Density-matrix conditions for a C₉H₇ radical with one triangle and one pentagon in the Hubbard model

The molecule is C₉H₇, with the SMILES [CH2]C1=C2C=C2C(=C)C1=C. Its nine carbons, numbered in that order, have one π orbital each, and the 10 bonds are 1–2–…–7, 8–9, 2–8, 3–5 and 6–8. The Hamiltonian is H = −t Σ hᵢⱼ + U Σ nᵢ↑nᵢ↓, where hᵢⱼ = Σσ (c†ᵢσ cⱼσ + h.c.) hops along a bond. Here t = 1 and U = 1.5, so energies are in units of t.

We bound E₀, the lowest energy of this finite lattice model with nine π electrons and any spin, by minimizing ⟨H⟩ under conditions that every two-electron density matrix obeys. The dual solutions are verified in interval arithmetic.

Bounds are rounded outwards (lower ones down, upper ones up, after a tiny safety margin that can shift even round values). Gaps, gains and their percentages come from the printed numbers.

The Hückel levels are −2.570, −1.544, −1.247, −0.494, 0.445, 0.478, 1, 1.802 and 2.130, so nine free electrons leave an open shell, with one in the orbital at 0.445. The best determinant found gives E₀ ≤ −7.9999 and a Lanczos vector of spin 1/2 over 15,876 determinants gives E₀ ≤ −8.3263, a correlation energy of 0.3264.

Averaged over spin rotations and the symmetry (1↔7, 2↔6, 3↔5), the one- and two-electron density matrices have 918 distinct entries, which fix ⟨H⟩ and are tied by ⟨Σnᵢ⟩ = 9 and ⟨c†c(Σnᵢ − 9)⟩ = 0. Condition D asks for ⟨A†A⟩ ≥ 0 for every combination A of products cc, which gives blocks of 45 singlet and 36 triplet pairs. Alone, it lets all 36 electron pairs take the ground state of two electrons with the one-body terms divided by 8. That energy is at least −0.5786 for a singlet and −0.5143 for a triplet, so E₀ ≥ 36×(−0.5786) = −20.8296. This puts 7.96 electrons in one orbital.

Q does the same for c†c†, and G for c†c less a constant, with 81 charge and 81 spin operators. T1 and T2 ask for ⟨A†A + AA†⟩ ≥ 0 with A made of ccc or of c†cc, in which three-electron terms cancel. Here their terms lie on at most two atoms or on one of the 14 connected triples. Symmetry splits the blocks further.

conditions | largest block | seconds | E₀ ≥ | gap/correlation energy
DQ | 27 | 1.2 | −9.146 | 251%
DG | 45 | 3.1 | −8.518 | 59%
DQG | 45 | 3.7 | −8.4592 | 41%
DQG + T1 | 53 | 5.2 | −8.4365 | 34%
DQG + T2 terms within a bond | 45 | 4.1 | −8.4592 | 41%
DQG + T2 terms on any two atoms | 123 | 6.3 | −8.4462 | 37%
DQG + T1 + T2 | 165 | 13 | −8.4036 | 24%
DQG at Sᶻ = ½, without the spin average | 89 | 43 | −8.4146 | 27%

The optima found violate the missing conditions by these lowest eigenvalues, for A with a unit vector of coefficients over distinct products of spin orbitals.

optimum | Q (singlet, triplet) | G (charge, spin) | T1 (spin ½, 3/2) | T2 (spin ½, 3/2)
D | −3.3, −3.3 | −7.0, −28 | −3.0, −2.7 | −18, −17
DQ | imposed | −0.21, −0.21 | −0.043, −0.025 | −0.26, −0.19
DG | −0.031, −0.018 | imposed | −0.018, −0.0025 | −0.025, −0.0067
DQG | imposed | imposed | −0.0069, −0.0045 | −0.0084, −0.0072
DQG + T1 | imposed | imposed | imposed | −0.0061, −0.0055

A most violated T2 operator at the DQG optimum has 20%, 72% and 8% of its weight on one, two and three atoms. Of the 0.0556 that T1 and T2 gain together, T1 alone brings 41% and T2 within bonds 0%. Taking one block out of DQG lowers its unrounded bound by 0.141 for G's spin block, 0.052 for D's singlets, 0.033 for Q's singlets, 0.025 for G's charge block, 0.006 for Q's triplets and 0.001 for D's triplets. Some of the uncertified optimal moments compare with the symmetry-averaged trial state's as follows.

moment | DQ | DQG | all five | trial state
⟨n₁⟩ | 1.043 | 1.058 | 1.059 | 1.063
⟨n₂⟩ | 1.058 | 1.076 | 1.077 | 1.080
⟨n₃⟩ | 0.937 | 0.940 | 0.937 | 0.953
⟨n₄⟩ | 0.866 | 0.809 | 0.807 | 0.787
⟨n₈⟩ | 1.023 | 1.019 | 1.022 | 1.008
⟨n₁↑n₁↓⟩ | 0.111 | 0.163 | 0.167 | 0.178
⟨n₂↑n₂↓⟩ | 0.147 | 0.231 | 0.241 | 0.250
⟨n₃↑n₃↓⟩ | 0.078 | 0.145 | 0.156 | 0.175
⟨n₄↑n₄↓⟩ | 0.052 | 0.099 | 0.106 | 0.109
⟨n₈↑n₈↓⟩ | 0.122 | 0.196 | 0.205 | 0.203
⟨h₁₂⟩ | 1.375 | 1.309 | 1.312 | 1.322
⟨h₂₃⟩ | 0.936 | 0.996 | 1.006 | 1.016
⟨h₂₈⟩ | 0.723 | 0.797 | 0.802 | 0.777
⟨h₃₄⟩ | 1.150 | 1.204 | 1.210 | 1.247
⟨h₃₅⟩ | 0.673 | 0.646 | 0.654 | 0.586
⟨S₁·S₂⟩ | −0.550 | −0.266 | −0.258 | −0.247
⟨S₂·S₃⟩ | −0.249 | −0.140 | −0.138 | −0.131
⟨S₂·S₈⟩ | −0.143 | −0.092 | −0.084 | −0.076
⟨S₃·S₄⟩ | −0.384 | −0.218 | −0.207 | −0.204
natural occupation 4 | 1.923 | 1.864 | 1.868 | 1.875
natural occupation 5 | 0.753 | 0.888 | 0.862 | 1.000
natural occupation 6 | 0.296 | 0.243 | 0.270 | 0.130

As U varies, the first three rungs give these lower bounds.

U | best determinant | trial spin | E₀ ≤ | DQ | DG | DQG | last gap/correlation energy
−4 | −21.499 | 1/2 | −22.613 | −144.001 | −24.018 | −23.851 | 111%
1 | −9.057 | 1/2 | −9.215 | −9.680 | −9.316 | −9.279 | 41%
2 | −7.027 | 1/2 | −7.526 | −8.703 | −7.818 | −7.743 | 43%
4 | −4.244 | 1/2 | −5.142 | −7.435 | −5.758 | −5.659 | 58%
8 | −2.218 | 1/2 | −2.914 | −5.949 | −3.644 | −3.549 | 91%
16 | −1.121 | 1/2 | −1.512 | −4.386 | −2.036 | −1.984 | 121%